Using the spin of an open shell in a 2-RDM bound: 7 electrons in 6 orbitals of the aminomethyl radical with its H3–C–N–H5 dihedral at 90°

The aminomethyl radical (CH₄N, SMILES [CH2]N), turned about its C–N bond so that the dihedral H3–C–N–H5 is 90° (from 41°). Bond lengths in Å: C–H3 1.07; N–H6 1.01. We keep 7 electrons in 6 localized ROHF/def2-SVP orbitals of the doublet, and freeze the other 10. Filled in the mean field: 1 = σ(N–H6), 2 = σ(C–H3), 3 = sp(N). Half filled: 4 = p(C). Empty: 5 = σ*(N–H6), 6 = σ*(C–H3).

H = Σ h_pq E_pq + ½ Σ (pq|rs)(E_pq E_rs − δ_qr E_ps), where E_pq = a_p†a_q + b_p†b_q, and a and b annihilate up and down electrons. Our bounds are for this finite model, defined by these rounded integrals, with h_pq = h_qp, (pq|rs) = (qp|rs) = (rs|pq) and all others zero. Repulsion integrals under 12 were replaced by their mean field. All energies are in millihartree.
h11 = −3333, h22 = −2865, h33 = −3017, h44 = −2448, h55 = −2269, h66 = −1971, h12 = 29, h13 = −107, h14 = −9, h15 = −397, h16 = 2, h23 = −28, h24 = −8, h25 = 7, h26 = −232, h34 = −55, h35 = −12, h36 = 49, h46 = 37, h56 = 24
(11|11) = 769, (11|22) = 232, (11|33) = 523, (11|44) = 294, (11|55) = 679, (11|66) = 243, (22|22) = 708, (22|33) = 286, (22|44) = 462, (22|55) = 226, (22|66) = 640, (33|33) = 655, (33|44) = 337, (33|55) = 495, (33|66) = 292, (44|44) = 528, (44|55) = 279, (44|66) = 456, (55|55) = 664, (55|66) = 235, (66|66) = 634
(13|13) = 38, (15|15) = 166, (24|24) = 42, (26|26) = 148, (34|34) = 37, (35|35) = 27, (46|46) = 29
(11|14) = 25, (11|15) = 54, (11|16) = 26, (11|25) = −12, (11|26) = 34, (11|34) = 65, (11|35) = 26, (11|36) = −24, (11|46) = −18, (22|14) = −14, (22|15) = 32, (22|16) = −14, (22|23) = −12, (22|24) = −17, (22|25) = 18, (22|34) = −45, (22|35) = −14, (22|36) = 19, (22|46) = 24, (33|13) = 29, (33|14) = 15, (33|15) = 130, (33|26) = 39, (33|34) = 80, (33|36) = −37, (33|46) = −22, (44|14) = −17, (44|15) = 42, (44|24) = 26, (44|26) = 96, (44|34) = −52, (44|45) = 13, (55|14) = 22, (55|15) = 20, (55|16) = 22, (55|25) = −12, (55|26) = 32, (55|34) = 59, (55|35) = 22, (55|36) = −24, (55|46) = −16, (66|14) = −14, (66|15) = 34, (66|16) = −13, (66|24) = −20, (66|25) = 15, (66|34) = −43, (66|35) = −13, (66|36) = 21, (66|46) = 16
(13|14) = 13, (13|15) = 12, (13|35) = 23, (15|34) = 25, (15|36) = −12, (24|26) = 19, (24|46) = 21, (26|34) = −17, (26|46) = −20, (34|36) = −13

How cheaply can we narrow the window on the energy E of the lowest doublet, and how much comes from its spin alone? The variational 2-RDM (two-electron reduced density matrix) lower bound, or bootstrap, is a semidefinite program. Its unknowns are the one- and two-body moments (expectation values), and it minimizes ⟨H⟩ under conditions that the true state meets. The moments that it finds, the minimizer, need not be those of any state. They can be taken real, and averaged over spin rotations. For an open shell, averaging over rotations makes the program smaller but the bound weaker. We start with the sum rules ⟨N⟩ = 7, ⟨E_pq N⟩ = 7⟨E_pq⟩ and ⟨S²⟩ = ¾, and with ⟨O†O⟩ ≥ 0 for every O that removes two electrons (the P condition), adds two (Q) or moves one (G). Our plan from the start is to take the state with Sz = S in place of the average over rotations. In the first step we compare that with some cheap conditions, and then we set a target for the gap. At each later step we try further conditions, going on to larger ones, up to a limit, if none gains much. We shortlist them by their results, and from that list keep the cheapest that meets the target, or else the cheapest that gains at least two thirds as much as the best.

For orbital 1, say, α1 = a1†a1, β1 = b1†b1, α1′ = 1 − α1, n1 = E11, m1 = 2 − n1, S1 is its spin, and s1 projects on single occupation. A configuration lists the number of electrons in each orbital. The upper bound comes from a trial state, here the lowest doublet eigenvector, at −12581.388. Its main configurations, with their weights rounded down, are 222100 98.2%, 022120 0.74%, 202102 0.67%, 212101 0.12%, 121210 0.05%, 211201 0.02%. Numbers are computed in floating point unless they are called proved. Proved bounds are rounded outwards. Unproved energies and gains can be off by 1 in their last digit, as we round them so that they add up. Working uses the printed numbers, an expectation value given without working uses the unrounded moments, and a 0 may be a small number rounded.

Step 1. P, Q and G give −12583.395, which leaves a gap of 2.007. We show a few of the moments, rounded, in units of 10⁻⁵. We mostly pick ones that differ a lot from the trial state's, or that a test below depends on.
moment | meaning | trial state | minimizer
m2n5 | holes in σ(C–H3) times electrons in σ*(N–H6) | 28 | 1742
m3n5 | holes in sp(N) times electrons in σ*(N–H6) | 182 | 428
n5n6 | electrons in σ*(N–H6) times electrons in σ*(C–H3) | 39 | 1696
S2·S4 | spin correlation of σ(C–H3) and p(C) | −65 | 66
S4·S6 | spin correlation of p(C) and σ*(C–H3) | −64 | 70
E62 | an electron from σ(C–H3) to σ*(C–H3) | 10 | −82
E42E64 | electrons from σ(C–H3) to p(C) and from p(C) to σ*(C–H3) | −4739 | −6990
Against the trial state, the minimizer changes the terms of H that move no electrons by +2.52. Among the others, it saves most on moving an electron from σ(C–H3) to σ*(C–H3) (−1.02), then a pair from σ(C–H3) to σ*(C–H3) (−0.69), then two electrons from σ(C–H3) and sp(N) to p(C) and σ*(C–H3) (−0.65).

In this step we search separately for inequalities that involve the total spin, and reserve up to two numbered tests for them, even if other kinds of test promise more. To find the other numbered tests, we scan thousands of simple inequalities and equations at the minimizer, and pick a few that it breaks, favouring short ones with a large estimated gain. For contrast, we sometimes add one that it meets.

(1) While p(C) holds one electron, the other orbitals have spin 0 or 1, to make ½ in all. Then S4·S = ½(S² + S4² − (S − S4)²) is ¾ or −¼. So S4·S ≤ ¾ s4.
⟨S4·S⟩ = ⟨¾ s4 + S1·S4 + S2·S4 + S3·S4 + S4·S5 + S4·S6⟩ = ¾(99740) + (−82) + 66 + (−4) + (−11) + 70 = 74844
⟨¾ s4 − S4·S⟩ = ¾(99740) − 74844 = −39, which is impossible. The trial state gives 129. Mixing in 39/168 ≈ 23% of the trial state would repair it, so alone it can close at most that much of the gap.

Erdahl's T1 condition is ⟨O†O + OO†⟩ ≥ 0 for any sum O of products of three annihilators. The three-body terms cancel.
(2) This tests the amplitude for moving an electron from σ(C–H3) to σ*(C–H3) with the T1 operators u = a2b4a6, v = a2b2a4 and w = a4a6b6, writing (u,v) for ⟨u†v + vu†⟩.
(u,u) = ⟨α2β4α6 + α2′β4′α6′⟩ = ⟨α2′ − α2′β4 − α2′α6 + β4α6⟩ = 871 − 463 − 854 + 406 = −40, which is already impossible
(v,v) = ⟨α2β2α4 + α2′β2′α4′⟩ = ⟨α4 + α2′β2′ − α2′α4 − β2′α4⟩ = 50108 + 841 − 419 − 463 = 50067
(w,w) = ⟨α4α6β6 + α4′α6′β6′⟩ = ⟨1 − α4 − α6 − β6 + α4α6 + α4β6 + α6β6⟩ = 100000 − 50108 − 877 − 877 + 453 + 406 + 853 = 49850
(u,v) = ⟨a6†b4†b2a4⟩ = −2354
(u,w) = ⟨−a4†b6†b4a2⟩ = 2354
(v,w) = ⟨a6†b6†b2a2⟩ = −8477
For O = 20u + v − w, (O,O) = 400(−40) + 50067 + 49850 + 40(−2354) − 40(2354) − 2(−8477) = −87449, which is impossible. The trial state gives 26845. So alone it can close at most 87449/114294 ≈ 77% of the gap.

(3) X = α1′ + α3′ − α5 takes integer values, so X(X − 1) ≥ 0.
⟨½X(X − 1)⟩ = ⟨α5 + α1′α3′ − α1′α5 − α3′α5⟩ = 879 + 38 − 830 − 107 = −20, which is impossible. The trial state gives 0.7.

T2 is like T1, but for products of a creator followed by two annihilators. Braces limit O to some orbitals. Doublet or quartet limits O to that spin.
A condition's cost is its number of Lagrange multipliers: one for an equation or inequality, and r(r + 1)/2 for each spin block with r rows, which makes 2034 for P, Q and G. Its least eigenvalue is that of its matrix at the current minimizer, in the moments' units, with a row for each distinct product of operators. Its gain is the rise in the bound when we add it and solve again.
Instead of averaging over rotations, we can take the member |ψ⟩ of the multiplet with Sz = S. Its up and down moments are then separate unknowns, the sum rules say that N↑ − 4, N↓ − 3 and S₊ = Σ a_p†b_p annihilate it, and each block has one change in Sz instead of one spin.
To search for good orbitals for a type of condition, we estimate the gains of many choices, solve with up to three of the most promising, and list the best. Other candidates may just take the orbitals of a numbered test. In all we solve with 12 conditions, and list 8.
condition | cost | least eigenvalue | gain
(2) alone | 1 | – | 0.327
(1) alone | 1 | – | 0.009
(3) alone | 1 | – | 0.050
(1) for every choice of orbitals | 6 | – | 0.027
quartet T1 | 210 | −47 | 0.107
quartet T2 on {2,3,4,6} | 300 | −132 | 0.598
T1 on {1,2,3,4,6} | 875 | −424 | 1.187
P, Q and G for Sz = S | 5772 | – | 1.546
Taking Sz = S gains most in this table, but we put a low cap on the others' cost. Adding all of T1 instead would gain 1.504 at a cost of 2695. As planned, we take Sz = S from now on, and the gap falls to 0.461. We set a target of 0.07.

Step 2.
moment | meaning | trial state | minimizer
m2n5 | holes in σ(C–H3) times electrons in σ*(N–H6) | 28 | 1558
m3n5 | holes in sp(N) times electrons in σ*(N–H6) | 182 | 293
α4 − β4 | spin density of p(C) | 99676 | 99631
α5 − β5 | spin density of σ*(N–H6) | 2 | 22
E51E63 | electrons from σ(N–H6) to σ*(N–H6) and from sp(N) to σ*(C–H3) | 2182 | 2941

The negative eigenvalues of the whole T1 matrix, over spin orbitals, add up to −1476 in those units, with most weight on products of the orbitals 256 (10%), 125 (10%), 246 (8%) and 135 (8%). Those of T2 add up to −10290, led by 5†15 (6%), 6†26 (5%), 2†26 (4%) and 1†15 (4%).

(4) X = β1′ + β3′ − β5 takes integer values, so X(X − 1) ≥ 0.
⟨½X(X − 1)⟩ = ⟨β5 + β1′β3′ − β1′β5 − β3′β5⟩ = 840 + 44 − 810 − 91 = −17, which is impossible. The trial state gives 0.4.

(5) An orbital that is empty or doubly occupied acts as a spin ½ (Anderson's pseudospin), which adding a pair flips. W = ¼[(n4 − 1)(n5 − 1) − (E45² + E54²)] is a product of the pseudospins of p(C) and σ*(N–H6). It is ¼ or −¾ if neither is singly occupied, and otherwise 0. So W ≤ ¼(1 − s4).
⟨¼(1 − s4) − W⟩ = ⟨¼ α5 + ¼ β5 + ½ α4β4 − ¼ α4α5 − ¼ β4α5 − ¼ α4β5 − ¼ β4β5 + a5†b5†b4a4⟩ = ¼(861) + ¼(840) + ½(148) − ¼(818) − ¼(158) − ¼(782) − ¼(157) + (−3) = 17.5, so it holds. The trial state gives 49.

(6) In a doublet, the spins of sp(N) and p(C) are correlated equally along every axis, since 3 S3z S4z − S3·S4 has spin 2, which can't couple ½ to ½.
⟨3 S3z S4z − S3·S4⟩ = ⟨−½ α3′α4 + ½ β3′α4 + ½ α3′β4 + a3†b4†b3a4 − ½ β3′β4⟩ = −½(60) + ½(139) + ½(41) + 1 − ½(146) = −12, which is impossible.

T2′ extends T2 by letting each of its two squares add its own single annihilators, on any of the same orbitals, to O. Three sets in braces give the orbitals for each of O's three factors. We can ask that a few orbitals have a positive reduced density matrix, with only the electron numbers and spins that the other orbitals can complete. Its higher moments are new unknowns, shared with any other condition on those orbitals. Spin-resolved P, Q and G count only the part of O|ψ⟩ whose spin equals its Sz = M ≥ 0. With O′ = [S₊, O] and O″ = [S₊, O′], its squared norm is ⟨O†O⟩ − ⟨O′†O′⟩/(2M + 2) + ⟨O″†O″⟩/(2(2M + 2)(2M + 3)). The quadrupole sum rules say that all two-body operators of spin 2 have zero expectation in a doublet.
We solve with 16 conditions, and list 11.
condition | cost | least eigenvalue | gain
(4) alone | 1 | – | 0.018
T1 on {1,3,5} | 92 | −18 | 0.077
T2 on {1,5} | 116 | −2.9 | 0.001
quadrupole sum rules | 120 | – | 0.037
density matrix of {1,3,5} | 218 | – | 0.085
T1 on {1}{1,3,4}{1,4,5,6} | 450 | −29 | 0.066
T2 on {1,3,4,5}†{5}{1,3} | 672 | −32 | 0.044
T2′ on {1,4,5}†{5}{1,3} | 744 | −29 | 0.034
spin-resolved Q | 786 | −17 | 0.008
spin-resolved P | 786 | −7.2 | 0.005
spin-resolved G | 3294 | −51 | 0.077
We keep T1 on {1,3,5}, and the gap falls to 0.384.

Step 3.
moment | meaning | trial state | minimizer
m2n5 | holes in σ(C–H3) times electrons in σ*(N–H6) | 28 | 1458
n5n6 | electrons in σ*(N–H6) times electrons in σ*(C–H3) | 39 | 1403
α4 − β4 | spin density of p(C) | 99676 | 99645
α5 − β5 | spin density of σ*(N–H6) | 2 | 23
E43E63 | electrons from sp(N) to p(C) and from sp(N) to σ*(C–H3) | 716 | 1294

The negative eigenvalues of T1 add up to −1261, led by 256 (11%), 125 (10%), 126 (9%) and 346 (8%). Those of T2 add up to −8898, led by 5†15 (6%), 6†26 (6%), 2†26 (4%) and 1†15 (4%).

(7) In a doublet, the spins of σ(C–H3) and σ*(C–H3) are correlated equally along every axis, since 3 S2z S6z − S2·S6 has spin 2, which can't couple ½ to ½.
⟨3 S2z S6z − S2·S6⟩ = ⟨−½ α2′α6 + ½ β2′α6 + ½ α2′β6 + a2†b6†b2a6 − ½ β2′β6⟩ = −½(754) + ½(830) + ½(692) + (−7) − ½(759) = −2.5, which is impossible.

(8) This tests the amplitude for moving an electron from σ(N–H6) to σ*(C–H3) with the T2 operators u = a1†b1b5 and v = a6†b1b5.
(u,u) = ⟨α1′β1β5 + α1β1′β5′⟩ = ⟨β1′ − α1′β1′ + α1′β5 − β1′β5⟩ = 808 − 765 + 771 − 806 = 8
(v,v) = ⟨β1β5α6′ + β1′β5′α6⟩ = ⟨β5 − β1′β5 + β1′α6 − β5α6⟩ = 844 − 806 + 360 − 400 = −2, which is already impossible
(u,v) = ⟨a6†a1β1′ − a6†a1β5⟩ = 3 − (−18) = 21
For O = u − v, (O,O) = 8 + (−2) − 2(21) = −36, which is impossible. The trial state gives 32.

We solve with 17 conditions, and list 12.
condition | cost | least eigenvalue | gain
T2 on {1,6}†{1}{5} | 48 | −55 | 0.016
T1 on {3,4,6} | 92 | −12 | 0.010
quadrupole sum rules | 120 | – | 0.040
T2′ on {1,6}†{1}{5} | 162 | −56 | 0.016
T2 on {1,6}†{1}{3,5} | 176 | −57 | 0.017
density matrix of {1,2,5} | 218 | – | 0.048
density matrix of {1,3,5} | 218 | – | 0.008
density matrices of all pairs | 390 | – | 0.000
T1 on {3}{4,6}{1,2,4,5,6} | 608 | −39 | 0.044
spin-resolved P | 786 | −11 | 0.003
spin-resolved Q | 786 | −11 | 0.009
spin-resolved G | 3294 | −64 | 0.101
The last addition has cut the gain of the density matrix of {1,3,5} from 0.085 to 0.008. We keep spin-resolved G, and the gap falls to 0.283.

Step 4.
moment | meaning | trial state | minimizer
m2n5 | holes in σ(C–H3) times electrons in σ*(N–H6) | 28 | 1320
n5n6 | electrons in σ*(N–H6) times electrons in σ*(C–H3) | 39 | 1301
α4 − β4 | spin density of p(C) | 99676 | 99645
α5 − β5 | spin density of σ*(N–H6) | 2 | 18
E51² | a pair from σ(N–H6) to σ*(N–H6) | −17316 | −17403
Against the trial state, the minimizer changes the terms of H that move no electrons by +0.538. Among the others, it saves most on moving a pair from σ(N–H6) to σ*(N–H6) (−0.144), then two electrons from sp(N) to p(C) and σ*(C–H3) (−0.140), then two electrons from σ(N–H6) and sp(N) to σ*(N–H6) and σ*(C–H3) (−0.124).

The negative eigenvalues of T1 add up to −760, led by 125 (11%), 246 (10%), 156 (9%) and 346 (7%). Those of T2 add up to −5774, led by 5†15 (8%), 6†26 (7%), 1†15 (5%) and 2†26 (5%).

(9) This tests the amplitude for moving an electron from σ(N–H6) to σ*(C–H3) with the T2 operators u = b1†a1a5 and v = b6†a1a5.
(u,u) = ⟨α1β1′α5 + α1′β1α5′⟩ = ⟨α1′ − α1′β1′ − α1′α5 + β1′α5⟩ = 808 − 765 − 808 + 772 = 7
(v,v) = ⟨α1α5β6′ + α1′α5′β6⟩ = ⟨α5 − α1′α5 + α1′β6 − α5β6⟩ = 858 − 808 + 266 − 293 = 23
(u,v) = ⟨b6†b1α1′ − b6†b1α5⟩ = 2 − (−35) = 37
For O = 3u − 2v, (O,O) = 9(7) + 4(23) − 12(37) = −289, which is impossible. The trial state gives 141.

(10) In a doublet, the spins of σ(C–H3) and σ*(C–H3) are correlated equally along every axis, since S2·S6 − 3 S2z S6z has spin 2, which can't couple ½ to ½.
⟨S2·S6 − 3 S2z S6z⟩ = ⟨½ α2′α6 − ½ β2′α6 − ½ α2′β6 − a2†b6†b2a6 + ½ β2′β6⟩ = ½(750.2) − ½(827.1) − ½(691.2) − (−6.2) + ½(752.9) = −1.4, which is impossible.

We solve with 22 conditions, and list 12. From a long list like this one we also drop some at random, but never the best of all.
condition | cost | least eigenvalue | gain
(9) with any coefficients | 3 | −23 | 0.006
quadrupole sum rules | 120 | – | 0.028
(9) for every choice of orbitals | 120 | – | 0.006
density matrix of {1,2,5} | 218 | – | 0.035
density matrix of {1,5,6} | 218 | – | 0.036
T2′ on {1,2,5,6}†{1}{5} | 440 | −29 | 0.016
T1 on {2,3,4,6} | 620 | −20 | 0.057
T1 on {6}{2,4}{1,2,3,5,6} | 656 | −20 | 0.032
spin-resolved Q | 786 | −5.4 | 0.004
spin-resolved P | 786 | −4.2 | 0.002
density matrices of {1,2,5}, {1,2,6}, {1,5,6} and {2,5,6} | 872 | – | 0.046
T1 on {1,2,3,4,6} | 2660 | −26 | 0.092
We keep T1 on {1,2,3,4,6}, and the gap falls to 0.191.

Step 5.
moment | meaning | trial state | minimizer
m1m2 | holes in σ(N–H6) times holes in σ(C–H3) | 26 | 1068
m2n5 | holes in σ(C–H3) times electrons in σ*(N–H6) | 28 | 1142
α4 − β4 | spin density of p(C) | 99676 | 99652
α6 − β6 | spin density of σ*(C–H3) | 115 | 123
E51² | a pair from σ(N–H6) to σ*(N–H6) | −17316 | −17388

The negative eigenvalues of T1 add up to −447, led by 256 (11%), 155 (10%), 125 (10%) and 135 (9%). Those of T2 add up to −3825, led by 5†15 (11%), 6†26 (8%), 1†15 (6%) and 2†26 (6%).

(11) This tests the amplitude for moving an electron from σ(C–H3) to σ*(N–H6) with the T2 operators u = b2†a1a5 and v = b5†a1a5.
(u,u) = ⟨α1β2′α5 + α1′β2α5′⟩ = ⟨α1′ − α1′β2′ − α1′α5 + β2′α5⟩ = 806 − 290 − 806 + 311 = 21
(v,v) = ⟨α1α5β5′ + α1′α5′β5⟩ = ⟨α5 − α1′α5 + α1′β5 − α5β5⟩ = 845 − 806 + 768 − 800 = 7
(u,v) = ⟨b5†b2α1′ − b5†b2α5⟩ = −19 − 18 = −37
For O = u + v, (O,O) = 21 + 7 + 2(−37) = −46, which is impossible. The trial state gives 1.3.

We solve with 15 conditions, and list 12.
condition | cost | least eigenvalue | gain
T2 on {2,5}†{1}{5} | 48 | −24 | 0.009
quadrupole sum rules | 120 | – | 0.017
density matrix of {1,2,5} | 218 | – | 0.028
density matrices of all pairs | 390 | – | 0.000
T1 on {2,3,4,6} | 620 | 0.12 | 0.000
T1 on {1,2,3,5} | 620 | −36 | 0.022
spin-resolved P | 786 | −7.3 | 0.000
spin-resolved Q | 786 | −3.9 | 0.002
T2′ on {1,2,3,4,5,6}†{1}{5} | 972 | −25 | 0.018
T2 on {1,2,5} | 1422 | −155 | 0.011
all of T1 | 8610 | −43 | 0.092
T2′ on {1,2,5,6} | 9912 | −273 | 0.031
We keep all of T1, and the gap falls to 0.099.

Step 6.
moment | meaning | trial state | minimizer
m2n5 | holes in σ(C–H3) times electrons in σ*(N–H6) | 28 | 1024
n5n6 | electrons in σ*(N–H6) times electrons in σ*(C–H3) | 39 | 1034
α4 − β4 | spin density of p(C) | 99676 | 99662
α6 − β6 | spin density of σ*(C–H3) | 115 | 120
E51² | a pair from σ(N–H6) to σ*(N–H6) | −17316 | −17359

The negative eigenvalues of T2 add up to −1953, led by 5†15 (14%), 6†26 (12%), 1†15 (8%) and 2†26 (8%).

We solve with 9 conditions, and list 8.
condition | cost | least eigenvalue | gain
quadrupole sum rules | 120 | – | 0.009
density matrix of {1,5,6} | 218 | – | 0.018
spin-resolved Q | 786 | −0.80 | 0.001
spin-resolved P | 786 | −0.39 | 0.001
T2 on {2,3,4,6} | 8432 | −20 | 0.021
T2′ on {2,3,4,6}†{2,3,4}{2,4,6} | 8432 | −23 | 0.024
T2′ on {1,2,5,6} | 9912 | −211 | 0.008
T2′ on {1,2,3,4,6}†{3,4,6}{2,3,4,5,6} | 28476 | −31 | 0.047
We keep T2′ on {1,2,3,4,6}†{3,4,6}{2,3,4,5,6}, and the gap falls to 0.052.

That meets the target. All three spin-resolved conditions and the quadrupole sum rules, in place of our additions, would leave 0.340. Leaving out each addition in turn would lose 0.000, 0.002, 0.000, 0.038 and 0.047. So spin-resolved G, the costliest that the target can spare, could now be dropped, which would save 3294 and leave a gap of 0.054. For comparison, P, Q and G for Sz = S would leave 0.110 with all of T1 at a cost of 8610, or 0.001 with all of T2′ at a cost of 109632.

For the conditions that we kept, the Lagrange multipliers write H as a constant plus terms with nonnegative expectation values (a sum-of-squares certificate, too long to print). Rounding them and the trial state, checking in exact arithmetic and rounding the result outwards proves −12581.441 ≤ E ≤ −12581.387.
Evaluating the certificate in the trial state shows where the remaining gap is, rounded so as to add up: 0.003 in Q, 0.001 in G, 0.026 in spin-resolved G, 0.012 in all of T1 and 0.010 in T2′ on {1,2,3,4,6}†{3,4,6}{2,3,4,5,6}. The other conditions have under 0.001 each.